Sharing the kinetic energy among the terms of the potential ln r + 0.5r² + r⁴

In the continuum in three dimensions, H = −∇² + V(r) (ħ = 1, mass ½), with V(r) = ln r + 0.5r² + r⁴. Bound the lowest level E for ℓ = 0, ℓ = 1 and ℓ = 3 by splitting H into three one-term problems. Errors, in brackets, are relative to the kinetic energy.

Bounds are rounded outwards (lower ones down, upper ones up), and the scaled levels ε are rounded down. Errors come from the printed numbers.

Give each term a share x of T = −∇². The lowest level of a sum is at least the sum of the lowest levels, which by scaling are [ε − ½ ln(1/x)] for ln r, √0.5 √x ε for 0.5r² and x^(2/3) ε for r⁴. Each ε is the level for coefficients of unit size. It depends on λ, where the centrifugal term is (λ² − ¼)/r². For r², ε = 2 + 2λ. Validated node counts bound ε from below in the other cases. The best shares make ⟨T⟩ equal in the pieces' own ground states. Next, λ²/r² can have its own shares y, so that a piece's kinetic part is proportional to x(−d²/dr² − 1/(4r²)) + yλ²/r², and its own λ is λ√(y/x). The best y make the pieces agree on ⟨1/r²⟩ too. Moments are uncertified, as is a piece's slack, which is its energy in the true state minus its lowest level. Errors are measured from the middle of the true level's interval.

For ℓ = 0, λ = 0.5, and the true level has 3.96371 < E < 3.96372, ⟨T⟩ ≈ 2.88 and ⟨1/r²⟩ ≈ 3.71. With ε = 1.04433, 3 and 3.79967, equal shares give 0.495 + 1.225 + 1.827, or E ≥ 3.54 (15%), and ⟨T⟩ ≈ 1.50, 1.84 and 3.65. Shares 0.174, 0.137 and 0.689 give 0.1700 + 0.7852 + 2.9641, or E ≥ 3.919 (1.6%), with ⟨T⟩ ≈ 2.87, 2.87 and 2.87, and ⟨1/r²⟩ ≈ 4.67, 3.82 and 3.46. With both kinds of share:
term | x | y | own λ | ε | level | ⟨1/r²⟩ | share of slack
ln r | 0.13 | 0.265 | 0.71387 | 1.20483 | 0.1847 | 3.74 | 75%
0.5r² | 0.13 | 0.143 | 0.52440 | 3.0488 | 0.7773 | 3.74 | 6%
r⁴ | 0.74 | 0.592 | 0.44721 | 3.63906 | 2.9772 | 3.74 | 19%
This sums to E ≥ 3.939 (0.86%), so y removes 45% of the error. The radial function exp(−½(r/b)²) has ⟨H⟩ ≈ 1.5/b² + 0.018245 + ln b + 0.75b² + 3.75b⁴. At b = 0.719 that is 2.9016 − 0.3116 + 0.3877 + 1.0022, so E ≤ 3.980 (0.57%). The radial function exp(−½(r/b)^2.2) has ⟨H⟩ ≈ 1.75163/b² − 0.0451542 + ln b + 0.645052b² + 2.67513b⁴. At b = 0.78 that is 2.87908 − 0.29362 + 0.39245 + 0.99020, so E ≤ 3.9682 (0.16%).

For ℓ = 1, λ = 1.5, and the true level has 7.77358 < E < 7.77359, ⟨T⟩ ≈ 5.14 and ⟨1/r²⟩ ≈ 1.31. With ε = 1.64114, 5 and 7.10844, equal shares give 1.092 + 2.041 + 3.417, or E ≥ 6.55 (24%), and ⟨T⟩ ≈ 1.50, 3.06 and 6.83. Shares 0.0973, 0.118 and 0.7847 give 0.4762 + 1.2145 + 6.0475, or E ≥ 7.738 (0.69%), with ⟨T⟩ ≈ 5.14, 5.15 and 5.14, and ⟨1/r²⟩ ≈ 1.54, 1.37 and 1.28. With both kinds of share:
term | x | y | own λ | ε | level | ⟨1/r²⟩
ln r | 0.054 | 0.129 | 2.3184 | 1.95518 | 0.49579 | 1.32
0.5r² | 0.1 | 0.128 | 1.6971 | 5.39411 | 1.20616 | 1.32
r⁴ | 0.846 | 0.743 | 1.4057 | 6.77679 | 6.06184 | 1.32
This sums to E ≥ 7.7637 (0.19%), so y removes 72% of the error. The radial function r exp(−½(r/b)^2.3) has ⟨H⟩ ≈ 3.281106/b² + 0.230103 + ln b + 0.958436b² + 4.95635b⁴. At b = 0.799 that is 5.13957 + 0.00571 + 0.61187 + 2.01999, so E ≤ 7.7772 (0.070%).

For ℓ = 3, λ = 3.5, and the true level has 16.21759 < E < 16.21760, ⟨T⟩ ≈ 10.5 and ⟨1/r²⟩ ≈ 0.642. With ε = 2.28414, 9 and 14.9234, equal shares give 1.73 + 3.67 + 7.17, or E ≥ 12.5 (35%), and ⟨T⟩ ≈ 1.50, 5.51 and 14.3. Shares 0.0478, 0.0925 and 0.8597 give 0.7638 + 1.9355 + 13.4927, or E ≥ 16.192 (0.24%), with ⟨T⟩ ≈ 10.5, 10.5 and 10.5, and ⟨1/r²⟩ ≈ 0.709, 0.664 and 0.636. With both kinds of share:
term | x | y | own λ | ε | level | ⟨1/r²⟩
ln r | 0.021 | 0.0565 | 5.7409 | 2.71068 | 0.77906 | 0.643
0.5r² | 0.074 | 0.099 | 4.0483 | 10.0965 | 1.94210 | 0.642
r⁴ | 0.905 | 0.8445 | 3.3810 | 14.4213 | 13.49284 | 0.642
This sums to E ≥ 16.2140 (0.034%), so y removes 86% of the error. The radial function r³ exp(−½(r/b)^2.3) has ⟨H⟩ ≈ 6.29437/b² + 0.535274 + ln b + 1.61477b² + 12.44914b⁴. At b = 0.775 that is 10.47970 + 0.28038 + 0.96987 + 4.49103, so E ≤ 16.2210 (0.032%).